An exciton in a spherical nanocrystal with an ionized acceptor

An electron (1) and a hole (2) have the mass ratio m₂/m₁ = 1.5. In excitonic units, without image forces, H = −0.3∇₁² − 0.2∇₂² + 1/r₁ − 1/r₂ − 1/r₁₂, in the continuum ball r < 2, with ψ = 0 at its wall. Enclose E, the lowest L = 0 level.

Bounds are rounded outwards (lower ones, floors and orbital energies down, and upper ones and Ritz values up). Gaps and differences come from the printed numbers.

With T₁ and T₂ the kinetic terms, 0.6T₁ + 0.06T₂ − 1/r₁₂ is hydrogen-like with 1/μ = 0.384, so it's at least −μ/2 ≥ −1.303. The rest, with 0.4T₁ and 0.94T₂, has independent particles. Their orbitals, bounded by local energies and named as in hydrogen, put floors under the first levels. The last column is an estimate from above, from the largest basis below.
level | orbitals | their energies | floor | Ritz value
1 | 1s 1s | 1.283, −1.325 | −1.345 | −0.466
2 | 2s 1s | 2.532, −1.325 | −0.096 | 1.036
3 | 2p 2p | 1.468, −0.047 | 0.118 | 1.608
4 | 1s 2s | 1.283, 0.238 | 0.218 | 1.973
5 | 3d 3d | 1.786, 0.721 | 1.204 | 2.917
Given a floor ρ under level 2, Temple's inequality is E ≥ ⟨H⟩ − variance/(ρ − ⟨H⟩) for ⟨H⟩ < ρ. Lehmann's method optimizes it, and can use any later floor that exceeds the previous level's Ritz value, as at level 2.

Let x₁, x₂ and x₁₂ be the distances in units of the radius. Trial functions are (1 − x₁)(1 − x₂) times a polynomial Q in them.
Q = 1 has, in the unit ball, ⟨−½∇₁²⟩ = 5, ⟨−½∇₂²⟩ = 5, ⟨1/x₁⟩ = 5/2, ⟨1/x₂⟩ = 5/2 and ⟨1/x₁₂⟩ = 25/14. In H these count 0.15, 0.1, 0.5, −0.5 and −0.5 times. So ⟨H⟩ ≈ 0.7500 + 0.5000 + 1.2500 − 1.2500 − 0.8929, and E ≤ 0.358. That is above the floor −0.096, so Temple's bound is void.
Q = −2 − x₁ + 2x₂ + x₁₂ has ⟨−½∇₁²⟩ = 6963/1303, ⟨−½∇₂²⟩ = 24717/2606, ⟨1/x₁⟩ = 3058/1303, ⟨1/x₂⟩ = 4921/1303 and ⟨1/x₁₂⟩ = 6077/2606. So ⟨H⟩ ≈ 0.8016 + 0.9485 + 1.1734 − 1.8883 − 1.1660, and E ≤ −0.130. With variance 2.430, Temple subtracts 2.430/0.0348: E ≥ −70.0, which is weaker than level 1's floor.
Q = −6 − 7x₁ + 13x₂ + 4x₁₂ + 2x₁² + 4x₁x₂ − 9x₂² + 2x₁x₁₂ − x₂x₁₂ − 2x₁₂² has ⟨−½∇₁²⟩ = 61061/11629, ⟨−½∇₂²⟩ ≈ 10.8922, ⟨1/x₁⟩ = 133756/58145, ⟨1/x₂⟩ = 208173/46516 and ⟨1/x₁₂⟩ ≈ 2.36824. So ⟨H⟩ ≈ 0.7876 + 1.0892 + 1.1502 − 2.2376 − 1.1841, and E ≤ −0.394. With variance 0.9123, Temple subtracts 0.9123/0.2987: E ≥ −3.45, which is weaker than level 1's floor.

All Q up to a given degree, with gaps relative to ⟨1/r₁₂⟩ ≈ 1.21:
degree | functions | level whose floor is used | Lehmann lower | Ritz upper | relative gap | seconds, given the integrals
0 | 1 | – | no bound | 0.358 | – | 0.003
1 | 4 | 2 | −26 | −0.17 | 21 | 0.007
2 | 10 | 2 | −3.2 | −0.400 | 2.3 | 0.006
3 | 20 | 2 | −1.04 | −0.4571 | 0.48 | 0.008
4 | 35 | 2 | −0.539 | −0.46581 | 0.060 | 0.008
5 | 56 | 2 | −0.4755 | −0.46663 | 0.0073 | 0.01
7 | 120 | 2 | −0.46709 | −0.466715 | 3.1e-4 | 0.02
9 | 220 | 2 | −0.466768 | −0.466717 | 4.2e-5 | 0.04
The first of these printed bounds to beat the floor −1.345 is at degree 3.

At degree 5, keeping only some powers of x₁₂, with the best Ritz value standing for E:
powers | functions | Lehmann | Ritz | E − Lehmann | Ritz − E
0 only | 21 | −1.5 | −0.396 | 1.0 | 0.071
0, 2, 4 | 34 | −1.31 | −0.446 | 0.84 | 0.021
0, 1 | 36 | −0.81 | −0.4582 | 0.34 | 0.0085

The best function's kinetic energies are 0.8002 and 1.394, and the central charge contributes 1.125 and −2.578 (uncertified). As the radius varies:
radius | lower | upper
1.2 | 1.19627 | 1.19628
1.6 | 0.03556 | 0.03558
2 | −0.46677 | −0.46671
So E changes sign between 1.6 and 2.